What the relaxed density matrices get wrong

Example 1: fluoramine with its N–H3 and N–H4 bonds stretched to 1.65 Å, in 6-31G*

Fluoramine (FH₂N, SMILES NF), with its N–H3 and N–H4 bonds stretched from 1.02 to 1.65 Å. Its nuclei are fixed at these points, in Å:
N −0.642 0.167 0
F 0.751 0.016 0
H3 −1.136 −0.66 −1.34
H4 −1.136 −0.66 1.34
We keep 14 electrons in 30 localized RHF/6-31G* orbitals, and freeze 4 core electrons. Filled in Hartree–Fock: 1 = sp(N), 2 = σ(N–F), 3 = σ(N–H3), 4 = σ(N–H4), 5 = s(F), 6 = pz(F), 7 = p(F). Empty: 8 = σ*(N–F), 9 = σ*(N–H3), 10 = σ*(N–H4). Outer (empty, and beyond the valence shells): 11–19 = s, px, py, pz, dxy, dyz, dz², dxz, dx²−y² on N; 20–28 = s, px, py, pz, dxy, dyz, dz², dxz, dx²−y² on F; 29 = s on H3; 30 = s on H4.

H is the Hamiltonian in these orbitals, defined by its integrals rounded to doubles, and E₀ is its lowest singlet energy, in this finite basis and not the continuum. Energies are in millihartree, measured from the Hartree–Fock energy, rounded to −154.70927 hartree. Hartree–Fock means the solution that our iterations reach, which need not be the lowest. Bounds are proved, rounding errors included, and other numbers are only computed. The bounds are rounded outwards, and the windows between them come from the printed numbers. A solve can stop short of its optimum, usually by under 0.1 millihartree, so two solves of the same program can differ slightly.

A lower bound L comes from a semidefinite program that writes H − L as a sum of squares, plus terms that vanish at this electron number and spin. The P, Q and G conditions supply the squares O†O in which O is a sum of terms a_p a_q (P), of terms a†_p a†_q (Q), or of terms a†_p a_q and a constant (G). The T2′ condition supplies (C + u)†(C + u) + (C + v)(C + v)†, whose three-body parts cancel. Here C is a sum of cubic terms a†_p a_q a_r, and u and v are sums of single annihilators. The T1 condition supplies C†C + CC† with C a sum of terms a_p a_q a_r. For a singlet, T1 and T2′ each split by the spin of C, into a doublet and a quartet part. The quartet part of T2′ has no u or v, so it is plain T2. The dual program minimizes the energy over one- and two-electron density matrices that give the vanishing terms a zero mean and no allowed square a negative one. No real state need have these relaxed density matrices. A square's mean is a quadratic form in its coefficients, so each condition says that this form's matrix has no negative eigenvalue. To write it, we normal-order the terms with respect to Hartree–Fock, and count distinct products of spin-orbital operators as orthonormal.

An upper bound comes from a trial state, for which we try two or more choices of orbitals and starting point, suggested by a rough solve with the whole T2′ doublet, and keep the most promising. Apart from the bound, we compute the state's second-order perturbation correction, from a random sample of its terms if there are too many to sum. After the rough solve, each solve starts near the trial state's density matrices or from an earlier solution, so a relaxed value that hardly affects the lower bound can stay too close to the trial state's.

A selected-CI trial state of about 1.9 million determinants in localized orbitals gives E₀ ≤ −435.4, and second-order perturbation theory would lower its energy by 3.8. In the tables of lower bounds, each row adds its own conditions to P, Q and G. T2′ there means its doublet part. Some rows restrict the index triples pqr of C, but not u and v. Occupied means filled in Hartree–Fock, and outer orbitals are the empty ones beyond the valence shells. Before the bound comes the lowest eigenvalue of the added matrix at the relaxed density matrices of P, Q and G, in thousandths. A negative eigenvalue is a violation, and any above −0.05 is shown as 0.
conditions | T2′ triples | lowest eigenvalue | E₀ ≥ | window
(a) P, Q and G alone | 0 | – | −547.1 | 111.7
(b) T2 quartet | – | −16.0 | −514.5 | 79.1
(c) T2′ with q and r occupied | 1470 | −15.1 | −516.7 | 81.3
(d) T2′ with q or r occupied | 11130 | −27.4 | −462.1 | 26.7
(e) T2′ in full | 27000 | −40.4 | −444.2 | 8.8

To see how each relaxation gets below the truth, we compare its density matrices with the trial state's, which are themselves only approximate. Write H as its Hartree–Fock energy plus the Fock operator and the repulsion, both normal-ordered with respect to Hartree–Fock. The class (pq|rs) holds the repulsion's terms that move one electron from q to p and another from s to r, and their adjoints, where f is a filled spin orbital and e an empty one. These are their means.
part of H | trial state | (a) | (b) | (c) | (d) | (e)
Fock operator | 539.9 | 738.3 | 709.3 | 742.0 | 628.7 | 580.0
(fe|fe), double excitations | −800.3 | −1004.5 | −944.1 | −923.9 | −849.7 | −820.3
(fe|ef), exchange between a hole and a particle | 189.4 | 258.9 | 239.0 | 258.2 | 212.3 | 198.1
(ff|ee), attraction between a hole and a particle | −686.7 | −1322.5 | −1196.9 | −1303.3 | −924.1 | −748.0
(ff|ff), scattering of two holes | 187.0 | 441.3 | 385.1 | 424.9 | 269.1 | 204.2
(ee|ee), scattering of two particles | 194.8 | 453.6 | 396.9 | 437.8 | 278.7 | 212.6
(ff|fe), a hole making a particle–hole pair | −22.1 | −57.6 | −48.9 | −61.8 | −33.0 | −27.5
(ee|fe), a particle making a particle–hole pair | −37.5 | −54.6 | −54.7 | −90.6 | −44.1 | −43.2
total, before rounding | −435.5 | −547.1 | −514.3 | −516.7 | −462.1 | −444.3
A total can fall slightly below its proved lower bound, as the relaxed density matrices aren't fully converged.

The Fock operator charges for moving electrons. These are the changes in occupation from Hartree–Fock, in thousandths, for some of the orbitals.
orbital | trial state | (a) | (b) | (c) | (d) | (e)
1 sp(N) | −62 | −109 | −95 | −124 | −86 | −70
2 σ(N–F) | −58 | −68 | −68 | −66 | −61 | −62
3 σ(N–H3) | −171 | −205 | −205 | −220 | −195 | −181
5 s(F) | −17 | −24 | −22 | −20 | −18 | −18
6 pz(F) | −31 | −52 | −52 | −50 | −40 | −35
7 p(F) | −34 | −67 | −63 | −71 | −50 | −40
8 σ*(N–F) | 62 | 100 | 95 | 108 | 83 | 68
9 σ*(N–H3) | 187 | 239 | 234 | 257 | 218 | 202
11 outer s(N) | 8 | 11 | 10 | 11 | 9 | 9
12 outer px(N) | 3.8 | 6.8 | 6.4 | 6.7 | 5.2 | 4.4
15 outer dxy(N) | 3.9 | 6.4 | 5.8 | 5.9 | 4.9 | 4.3
20 outer s(F) | 7 | 10 | 9 | 10 | 8 | 7
21 outer px(F) | 6.2 | 8.6 | 8.2 | 8.4 | 7.1 | 6.6
24 outer dxy(F) | 4.0 | 6.3 | 5.9 | 6.0 | 4.9 | 4.4
29 outer s(H3) | 1.3 | 2.2 | 2.2 | 2.3 | 1.8 | 1.5

Next we sort the amplitudes ⟨a†_a↑ a†_b↓ a_j↓ a_i↑⟩ of the double excitations by their size in the trial state. The entries are the sums of their squares, in thousandths.
size (leaving out those under 0.0003) | number | trial state | (a) | (b) | (c) | (d) | (e)
over 0.03 | 20 | 152 | 190 | 176 | 182 | 161 | 156
0.01 to 0.03 | 131 | 33.6 | 61.9 | 51.4 | 51.1 | 40.3 | 35.8
0.003 to 0.01 | 601 | 18.6 | 45.4 | 35.1 | 33.3 | 24.0 | 20.6
0.001 to 0.003 | 1665 | 5.20 | 19.3 | 14.4 | 10.5 | 7.25 | 6.09
0.0003 to 0.001 | 4242 | 1.43 | 10.2 | 6.60 | 4.20 | 2.33 | 1.86

Last, in each class, some of the single means that P, Q and G get most wrong. Each is of a†_p↑ a†_r↓ a_s↓ a_q↑, normal-ordered and in thousandths, and comes after its coefficient (pq|rs) in H.

Double excitations:
p,q,r,s | (pq|rs) | trial state | (a) | (b) | (c) | (d) | (e)
1,8,1,8: sp(N), σ*(N–F), sp(N), σ*(N–F) | 69 | −44.9 | −75.3 | −66.0 | −73.3 | −55.9 | −47.5
5,24,5,24: s(F), outer dxy(F), s(F), outer dxy(F) | 62 | −9.1 | −29.0 | −19.3 | −14.4 | −10.6 | −9.5
5,25,5,25: s(F), outer dyz(F), s(F), outer dyz(F) | 50 | −6.9 | −28.6 | −19.8 | −12.7 | −8.7 | −7.1
5,26,5,26: s(F), outer dz²(F), s(F), outer dz²(F) | 55 | −7.6 | −28.5 | −19.5 | −13.2 | −9.2 | −7.9
5,27,5,27: s(F), outer dxz(F), s(F), outer dxz(F) | 62 | −9.2 | −29.1 | −19.4 | −14.5 | −10.6 | −9.5

Exchange between a hole and a particle:
p,q,r,s | (pq|rs) | trial state | (a) | (b) | (c) | (d) | (e)
2,8,9,6: σ(N–F), σ*(N–F), σ*(N–H3), pz(F) | −28 | −2.5 | −5.9 | −4.5 | −5.4 | −3.4 | −2.8
2,8,9,7: σ(N–F), σ*(N–F), σ*(N–H3), p(F) | −23 | −2.5 | −5.6 | −4.5 | −5.2 | −3.4 | −2.8
7,9,9,7: p(F), σ*(N–H3), σ*(N–H3), p(F) | 7 | 1.4 | 4.1 | 4.0 | 3.9 | 2.5 | 2.1
7,10,9,7: p(F), σ*(N–H4), σ*(N–H3), p(F) | 5 | 1.2 | 4.0 | 2.8 | 3.5 | 2.0 | 1.6

Attraction between a hole and a particle:
p,q,r,s | (pq|rs) | trial state | (a) | (b) | (c) | (d) | (e)
1,1,8,8: sp(N), sp(N), σ*(N–F), σ*(N–F) | 572 | −5.1 | −18.0 | −16.6 | −19.0 | −10.6 | −6.4
3,3,9,9: σ(N–H3), σ(N–H3), σ*(N–H3), σ*(N–H3) | 533 | −73.8 | −91.9 | −88.7 | −95.0 | −82.2 | −77.4

Scattering of two holes:
p,q,r,s | (pq|rs) | trial state | (a) | (b) | (c) | (d) | (e)
1,1,1,1: sp(N), sp(N), sp(N), sp(N) | 793 | 10.8 | 26.0 | 20.5 | 24.0 | 15.6 | 11.7
4,4,4,4: σ(N–H4), σ(N–H4), σ(N–H4), σ(N–H4) | 553 | 67.4 | 82.8 | 75.0 | 84.4 | 72.1 | 68.7

Scattering of two particles:
p,q,r,s | (pq|rs) | trial state | (a) | (b) | (c) | (d) | (e)
8,8,8,8: σ*(N–F), σ*(N–F), σ*(N–F), σ*(N–F) | 707 | 17.1 | 29.7 | 27.6 | 30.4 | 24.1 | 18.3
9,9,10,10: σ*(N–H3), σ*(N–H3), σ*(N–H4), σ*(N–H4) | 347 | 12.2 | 25.5 | 21.4 | 29.5 | 21.3 | 13.9
10,10,10,10: σ*(N–H4), σ*(N–H4), σ*(N–H4), σ*(N–H4) | 555 | 78.0 | 99.7 | 90.6 | 101.3 | 84.4 | 80.9

A hole making a particle–hole pair:
p,q,r,s | (pq|rs) | trial state | (a) | (b) | (c) | (d) | (e)
1,10,4,3: sp(N), σ*(N–H4), σ(N–H4), σ(N–H3) | 6 | 2.9 | 8.0 | 6.4 | 10.5 | 5.1 | 3.6
1,3,9,4: sp(N), σ(N–H3), σ*(N–H3), σ(N–H4) | 8 | 1.5 | 7.0 | 4.5 | 9.6 | 3.4 | 1.9

A particle making a particle–hole pair:
p,q,r,s | (pq|rs) | trial state | (a) | (b) | (c) | (d) | (e)
1,8,9,8: sp(N), σ*(N–F), σ*(N–H3), σ*(N–F) | 9 | −2.9 | −7.0 | −6.0 | −7.9 | −4.6 | −3.6
3,9,9,9: σ(N–H3), σ*(N–H3), σ*(N–H3), σ*(N–H3) | 4 | 9.5 | 14.9 | 13.7 | 17.6 | 11.1 | 10.9

With P, Q and G alone, 8 of the 20 errors here that have a nonzero coefficient lower the energy. Over whole classes, that relaxation's errors are 198.4 in the Fock operator, −204.2 in the double excitations, 69.5 in the exchange, −635.8 + 254.3 + 258.8 = −122.7 in the attraction and scattering together, and −35.5 − 17.1 = −52.6 in the last two classes.

Example 2: dinitrogen trioxide with the three bonds at N3 each 16° out of plane, in the valence orbitals of 6-31G

The definitions and methods carry over from above, with every symbol now referring to this example.

Dinitrogen trioxide (N₂O₃, SMILES O=N[N+](=O)[O-], with its heavy atoms numbered from the left), with the three bonds at N3 each 16° out of plane. Its nuclei are fixed at these points, in Å:
O1 0.132 0.087 1.679
N2 0.061 −0.715 0.843
N3 −0.308 0.041 −0.582
O4 0.053 −0.663 −1.458
O5 0.031 1.166 −0.449
We keep 28 electrons in 20 localized RHF/6-31G valence orbitals, freeze 10 core electrons and leave out everything beyond the span of the intrinsic atomic orbitals (built on a minimal ANO-RCC basis). Filled in Hartree–Fock: 1 = sp(O1), 2 = p(O1), 3 = σ(O1–N2), 4 = π(O1–N2), 5 = sp(N2), 6 = σ(N2–N3), 7 = σ(N3–O4), 8 = π(N3–O4), 9 = σ(N3–O5), 10 = π(N3–O5), 11 = s(O4), 12 = p(O4), 13 = s(O5), 14 = p(O5). Empty: 15 = σ*(O1–N2), 16 = π*(O1–N2), 17 = σ*(N2–N3), 18 = σ*(N3–O4), 19 = π*(O4–N3–O5), 20 = σ*(N3–O5).

Energies are in millihartree, measured from the Hartree–Fock energy, rounded to −332.98198 hartree.

We use the doublet part of T2′, in which C has spin ½ and is a sum of terms E_pq a_r, where E_pq = a†_p↑ a_q↑ + a†_p↓ a_q↓.

A selected-CI trial state of about 1.8 million determinants in localized orbitals gives E₀ ≤ −353.2, and second-order perturbation theory would lower its energy by 0.65. Occupied means filled in Hartree–Fock.
conditions | T2′ triples | lowest eigenvalue | E₀ ≥ | window
(a) P, Q and G alone | 0 | – | −432.5 | 79.3
(b) T2′ with q or r occupied | 7280 | −45.5 | −370.3 | 17.1
(c) T2′ in full | 8000 | −55.9 | −359.0 | 5.8

part of H | trial state | (a) | (b) | (c)
Fock operator | 431.9 | 611.5 | 496.8 | 460.5
(fe|fe), double excitations | −657.5 | −789.1 | −682.6 | −667.0
(fe|ef), exchange between a hole and a particle | 182.7 | 249.2 | 199.4 | 187.9
(ff|ee), attraction between a hole and a particle | −579.6 | −1170.2 | −699.4 | −626.9
(ff|ff), scattering of two holes | 171.9 | 400.3 | 209.2 | 184.6
(ee|ee), scattering of two particles | 164.0 | 386.9 | 193.8 | 177.1
(ff|fe), a hole making a particle–hole pair | −50.7 | −87.2 | −66.3 | −57.0
(ee|fe), a particle making a particle–hole pair | −15.9 | −34.3 | −20.6 | −18.2
total, before rounding | −353.2 | −432.9 | −369.7 | −359.0
A total can fall slightly below its proved lower bound, as the relaxed density matrices aren't fully converged.

These are the changes in occupation from Hartree–Fock, in thousandths, for some of the orbitals.
orbital | trial state | (a) | (b) | (c)
1 sp(O1) | −6.0 | −8.8 | −6.6 | −6.4
2 p(O1) | −33 | −72 | −47 | −39
3 σ(O1–N2) | −21 | −26 | −22 | −22
4 π(O1–N2) | −86 | −95 | −90 | −88
5 sp(N2) | −22 | −45 | −29 | −25
6 σ(N2–N3) | −63 | −90 | −75 | −67
7 σ(N3–O4) | −25 | −34 | −27 | −26
8 π(N3–O4) | −71 | −95 | −81 | −76
10 π(N3–O5) | −68 | −91 | −77 | −72
11 s(O4) | −6 | −10 | −7 | −6
12 p(O4) | −22 | −57 | −38 | −26
14 p(O5) | −26 | −58 | −39 | −30
15 σ*(O1–N2) | 31 | 37 | 34 | 32
16 π*(O1–N2) | 101 | 232 | 129 | 111
17 σ*(N2–N3) | 139 | 152 | 161 | 148
18 σ*(N3–O4) | 36 | 50 | 43 | 39
19 π*(O4–N3–O5) | 138 | 210 | 165 | 148
20 σ*(N3–O5) | 36 | 48 | 42 | 39

Next we sort the amplitudes ⟨a†_a↑ a†_b↓ a_j↓ a_i↑⟩ of the double excitations by their size in the trial state.
size (leaving out those under 0.0003) | number | trial state | (a) | (b) | (c)
over 0.03 | 30 | 119 | 143 | 123 | 120
0.01 to 0.03 | 137 | 34.4 | 63.1 | 39.8 | 36.3
0.003 to 0.01 | 514 | 15.1 | 41.2 | 19.2 | 16.7
0.001 to 0.003 | 1013 | 3.31 | 17.8 | 5.42 | 3.93
0.0003 to 0.001 | 1562 | 0.56 | 7.4 | 1.2 | 0.75

Last, in each class, some of the single means that P, Q and G get most wrong.

Double excitations:
p,q,r,s | (pq|rs) | trial state | (a) | (b) | (c)
2,15,2,15: p(O1), σ*(O1–N2), p(O1), σ*(O1–N2) | 33 | −14.2 | −38.1 | −17.4 | −15.4
2,17,2,17: p(O1), σ*(N2–N3), p(O1), σ*(N2–N3) | 67 | −43.1 | −59.3 | −44.7 | −44.6
5,15,5,15: sp(N2), σ*(O1–N2), sp(N2), σ*(O1–N2) | 49 | −19.9 | −36.8 | −20.8 | −20.3
5,17,5,17: sp(N2), σ*(N2–N3), sp(N2), σ*(N2–N3) | 58 | −35.3 | −51.0 | −36.8 | −36.3
6,18,6,20: σ(N2–N3), σ*(N3–O4), σ(N2–N3), σ*(N3–O5) | −17 | 5.4 | 28.3 | 8.8 | 5.9
6,19,6,19: σ(N2–N3), π*(O4–N3–O5), σ(N2–N3), π*(O4–N3–O5) | 35 | −17.4 | −38.3 | −22.9 | −18.8
9,20,9,20: σ(N3–O5), σ*(N3–O5), σ(N3–O5), σ*(N3–O5) | 198 | −58.7 | −75.1 | −61.2 | −59.8
12,18,12,18: p(O4), σ*(N3–O4), p(O4), σ*(N3–O4) | 33 | −16.4 | −41.0 | −19.4 | −18.1

Exchange between a hole and a particle:
p,q,r,s | (pq|rs) | trial state | (a) | (b) | (c)
12,16,16,12: p(O4), π*(O1–N2), π*(O1–N2), p(O4) | 1 | 0.2 | 13.6 | 2.8 | 1.0
14,16,16,14: p(O5), π*(O1–N2), π*(O1–N2), p(O5) | 1 | −0.1 | 11.4 | 1.3 | 0.3

Attraction between a hole and a particle:
p,q,r,s | (pq|rs) | trial state | (a) | (b) | (c)
2,2,16,16: p(O1), p(O1), π*(O1–N2), π*(O1–N2) | 538 | −4.8 | −18.6 | −7.9 | −6.0
6,6,19,19: σ(N2–N3), σ(N2–N3), π*(O4–N3–O5), π*(O4–N3–O5) | 468 | −4.5 | −17.8 | −8.3 | −5.6

Scattering of two holes:
p,q,r,s | (pq|rs) | trial state | (a) | (b) | (c)
5,5,5,5: sp(N2), sp(N2), sp(N2), sp(N2) | 808 | 5.7 | 12.4 | 7.1 | 6.2
6,6,6,6: σ(N2–N3), σ(N2–N3), σ(N2–N3), σ(N2–N3) | 696 | 17.0 | 26.4 | 18.8 | 17.3
8,8,8,8: π(N3–O4), π(N3–O4), π(N3–O4), π(N3–O4) | 597 | 19.8 | 26.8 | 22.0 | 20.1

Scattering of two particles:
p,q,r,s | (pq|rs) | trial state | (a) | (b) | (c)
16,16,17,17: π*(O1–N2), π*(O1–N2), σ*(N2–N3), σ*(N2–N3) | 474 | 8.3 | 27.1 | 9.0 | 10.1
16,16,19,19: π*(O1–N2), π*(O1–N2), π*(O4–N3–O5), π*(O4–N3–O5) | 243 | 4.2 | 49.3 | 14.1 | 6.1

A hole making a particle–hole pair:
p,q,r,s | (pq|rs) | trial state | (a) | (b) | (c)
2,2,2,17: p(O1), p(O1), p(O1), σ*(N2–N3) | 125 | −3.5 | −8.3 | −4.4 | −3.9
2,2,4,16: p(O1), p(O1), π(O1–N2), π*(O1–N2) | 152 | −4.1 | −7.7 | −5.9 | −4.9
2,6,4,16: p(O1), σ(N2–N3), π(O1–N2), π*(O1–N2) | 23 | −1.7 | −5.3 | −4.2 | −2.4
4,8,4,16: π(O1–N2), π(N3–O4), π(O1–N2), π*(O1–N2) | −12 | −0.8 | −5.0 | −2.4 | −1.4

A particle making a particle–hole pair:
p,q,r,s | (pq|rs) | trial state | (a) | (b) | (c)
5,16,16,15: sp(N2), π*(O1–N2), π*(O1–N2), σ*(O1–N2) | −23 | 0.1 | 9.1 | 0.7 | 0.2
6,17,16,16: σ(N2–N3), σ*(N2–N3), π*(O1–N2), π*(O1–N2) | 108 | 0.4 | −7.0 | −0.9 | 0.0
6,17,19,16: σ(N2–N3), σ*(N2–N3), π*(O4–N3–O5), π*(O1–N2) | 3 | −0.9 | −7.7 | −2.5 | −1.4
12,17,16,16: p(O4), σ*(N2–N3), π*(O1–N2), π*(O1–N2) | 46 | 0.6 | −6.0 | −0.5 | 0.3

With P, Q and G alone, 17 of the 25 errors here that have a nonzero coefficient lower the energy. Over whole classes, that relaxation's errors are 179.6 in the Fock operator, −131.6 in the double excitations, 66.5 in the exchange, −590.6 + 228.4 + 222.9 = −139.3 in the attraction and scattering together, and −36.5 − 18.4 = −54.9 in the last two classes.

Example 3: thioformaldehyde with its C–H4 bond stretched to 1.25 Å, in cc-pVDZ

The definitions and methods carry over from above, with every symbol now referring to this example.

Thioformaldehyde (CH₂S, SMILES C=S), with its C–H4 bond stretched from 1.08 to 1.25 Å. Its nuclei are fixed at these points, in Å:
C −0.028 1.019 0
S 0.006 −0.586 0
H3 −0.961 1.566 0
H4 1.023 1.696 0
We keep 12 electrons in 36 localized RHF/cc-pVDZ orbitals, and freeze 12 core electrons. Filled in Hartree–Fock: 1 = σ(C–S), 2 = πz(C–S), 3 = σ(C–H3), 4 = σ(C–H4), 5 = s(S), 6 = p(S). Empty: 7 = σ*(C–S), 8 = πz*(C–S), 9 = σ*(C–H3), 10 = σ*(C–H4). Outer (empty, and beyond the valence shells): 11–19 = s, px, py, pz, dxy, dyz, dz², dxz, dx²−y² on C; 20–28 = s, px, py, pz, dxy, dyz, dz², dxz, dx²−y² on S; 29–32 = s, px, py, pz on H3; 33–36 = s, px, py, pz on H4.

Energies are in millihartree, measured from the Hartree–Fock energy, rounded to −436.51546 hartree.

We use the doublet part of T2′, in which C has spin ½ and is a sum of terms E_pq a_r, where E_pq = a†_p↑ a_q↑ + a†_p↓ a_q↓.

A selected-CI trial state of about 2 million determinants in localized orbitals gives E₀ ≤ −304.8, and second-order perturbation theory would lower its energy by 3.1. Occupied means filled in Hartree–Fock, and outer orbitals are the empty ones beyond the valence shells.
conditions | T2′ triples | lowest eigenvalue | E₀ ≥ | window
(a) P, Q and G alone | 0 | – | −398.1 | 93.3
(b) T2′ with no outer index | 1000 | −15.1 | −392.7 | 87.9
(c) T2′ in full | 46656 | −38.5 | −311.3 | 6.5

part of H | trial state | (a) | (b) | (c)
Fock operator | 358.2 | 525.1 | 514.1 | 384.9
(fe|fe), double excitations | −575.0 | −750.4 | −742.9 | −592.8
(fe|ef), exchange between a hole and a particle | 104.4 | 159.9 | 155.7 | 110.1
(ff|ee), attraction between a hole and a particle | −362.1 | −947.6 | −864.7 | −403.9
(ff|ff), scattering of two holes | 93.2 | 325.9 | 290.1 | 106.0
(ee|ee), scattering of two particles | 107.2 | 355.6 | 318.6 | 121.0
(ff|fe), a hole making a particle–hole pair | −3.2 | −22.7 | −19.0 | −5.4
(ee|fe), a particle making a particle–hole pair | −27.5 | −44.0 | −44.7 | −31.3
total, before rounding | −304.9 | −398.0 | −392.7 | −311.3

These are the changes in occupation from Hartree–Fock, in thousandths, for some of the orbitals.
orbital | trial state | (a) | (b) | (c)
1 σ(C–S) | −41 | −52 | −52 | −45
2 πz(C–S) | −120 | −144 | −150 | −126
3 σ(C–H3) | −38 | −53 | −49 | −41
4 σ(C–H4) | −48 | −67 | −62 | −51
5 s(S) | −40 | −56 | −55 | −44
6 p(S) | −47 | −152 | −137 | −54
7 σ*(C–S) | 37 | 53 | 50 | 39
8 πz*(C–S) | 107 | 188 | 175 | 115
9 σ*(C–H3) | 22 | 34 | 30 | 24
10 σ*(C–H4) | 35 | 52 | 47 | 37
11 outer s(C) | 2.2 | 3.5 | 3.7 | 2.5
12 outer px(C) | 3.8 | 5.6 | 5.9 | 4.2
15 outer dxy(C) | 4.9 | 6.8 | 7.1 | 5.3
20 outer s(S) | 5.9 | 8.3 | 8.6 | 6.4
21 outer px(S) | 10 | 12 | 13 | 10
24 outer dxy(S) | 13 | 19 | 19 | 14
29 outer s(H3) | 2.3 | 4.1 | 4.3 | 2.7
30 outer px(H3) | 1.2 | 1.5 | 1.6 | 1.3

Next we sort the amplitudes ⟨a†_a↑ a†_b↓ a_j↓ a_i↑⟩ of the double excitations by their size in the trial state.
size (leaving out those under 0.0003) | number | trial state | (a) | (b) | (c)
over 0.03 | 11 | 57.9 | 80.5 | 75.5 | 59.3
0.01 to 0.03 | 146 | 37.0 | 83.5 | 76.8 | 39.4
0.003 to 0.01 | 884 | 24.6 | 65.9 | 58.7 | 26.8
0.001 to 0.003 | 1917 | 5.94 | 23.4 | 21.4 | 6.99
0.0003 to 0.001 | 3852 | 1.35 | 9.57 | 9.40 | 1.76

Last, in each class, some of the single means that P, Q and G get most wrong.

Double excitations:
p,q,r,s | (pq|rs) | trial state | (a) | (b) | (c)
5,24,5,24: s(S), outer dxy(S), s(S), outer dxy(S) | 59 | −20.6 | −42.6 | −42.0 | −21.3
5,26,5,26: s(S), outer dz²(S), s(S), outer dz²(S) | 51 | −18.9 | −44.0 | −42.4 | −19.5
5,27,5,27: s(S), outer dxz(S), s(S), outer dxz(S) | 48 | −17.4 | −45.7 | −44.7 | −18.1
5,28,5,28: s(S), outer dx²−y²(S), s(S), outer dx²−y²(S) | 59 | −19.6 | −42.8 | −42.0 | −20.2
5,27,6,8: s(S), outer dxz(S), p(S), πz*(C–S) | −22 | 17.4 | 40.1 | 39.4 | 18.3

Exchange between a hole and a particle:
p,q,r,s | (pq|rs) | trial state | (a) | (b) | (c)
6,8,8,6: p(S), πz*(C–S), πz*(C–S), p(S) | 11 | −0.7 | 16.0 | 13.2 | −0.4
6,10,10,6: p(S), σ*(C–H4), σ*(C–H4), p(S) | 10 | 1.1 | 8.1 | 5.6 | 1.4

Attraction between a hole and a particle:
p,q,r,s | (pq|rs) | trial state | (a) | (b) | (c)
2,2,8,8: πz(C–S), πz(C–S), πz*(C–S), πz*(C–S) | 405 | −35.6 | −56.4 | −53.2 | −37.7
4,4,8,8: σ(C–H4), σ(C–H4), πz*(C–S), πz*(C–S) | 389 | −2.8 | −14.5 | −9.9 | −3.4
6,6,8,8: p(S), p(S), πz*(C–S), πz*(C–S) | 337 | −3.5 | −14.5 | −13.5 | −4.1

Scattering of two holes:
p,q,r,s | (pq|rs) | trial state | (a) | (b) | (c)
3,3,6,6: σ(C–H3), σ(C–H3), p(S), p(S) | 245 | 0.7 | 14.0 | 11.5 | 1.1
4,4,6,6: σ(C–H4), σ(C–H4), p(S), p(S) | 240 | 1.0 | 16.0 | 12.6 | 1.5
5,5,5,5: s(S), s(S), s(S), s(S) | 564 | 8.8 | 22.3 | 21.8 | 9.4

Scattering of two particles:
p,q,r,s | (pq|rs) | trial state | (a) | (b) | (c)
8,8,8,8: πz*(C–S), πz*(C–S), πz*(C–S), πz*(C–S) | 453 | 35.1 | 56.5 | 51.7 | 37.2
10,10,10,10: σ*(C–H4), σ*(C–H4), σ*(C–H4), σ*(C–H4) | 604 | 11.0 | 18.6 | 15.1 | 11.4

A hole making a particle–hole pair:
p,q,r,s | (pq|rs) | trial state | (a) | (b) | (c)
2,8,6,6: πz(C–S), πz*(C–S), p(S), p(S) | −69 | −0.4 | 12.5 | 10.7 | −0.2
2,4,8,6: πz(C–S), σ(C–H4), πz*(C–S), p(S) | 0 | 0.0 | −5.3 | −1.4 | −0.1

A particle making a particle–hole pair:
p,q,r,s | (pq|rs) | trial state | (a) | (b) | (c)
1,7,8,14: σ(C–S), σ*(C–S), πz*(C–S), outer pz(C) | −59 | 1.4 | 3.9 | 4.0 | 1.6
2,8,8,8: πz(C–S), πz*(C–S), πz*(C–S), πz*(C–S) | 57 | −7.8 | −14.3 | −13.9 | −8.4
3,10,8,8: σ(C–H3), σ*(C–H4), πz*(C–S), πz*(C–S) | 0 | −0.3 | −2.4 | −0.9 | −0.3
5,7,8,8: s(S), σ*(C–S), πz*(C–S), πz*(C–S) | −37 | 0.5 | −2.0 | −1.3 | 0.4

With P, Q and G alone, 11 of the 19 errors here that have a nonzero coefficient lower the energy. Over whole classes, that relaxation's errors are 166.9 in the Fock operator, −175.4 in the double excitations, 55.5 in the exchange, −585.5 + 232.7 + 248.4 = −104.4 in the attraction and scattering together, and −19.5 − 16.5 = −36.0 in the last two classes.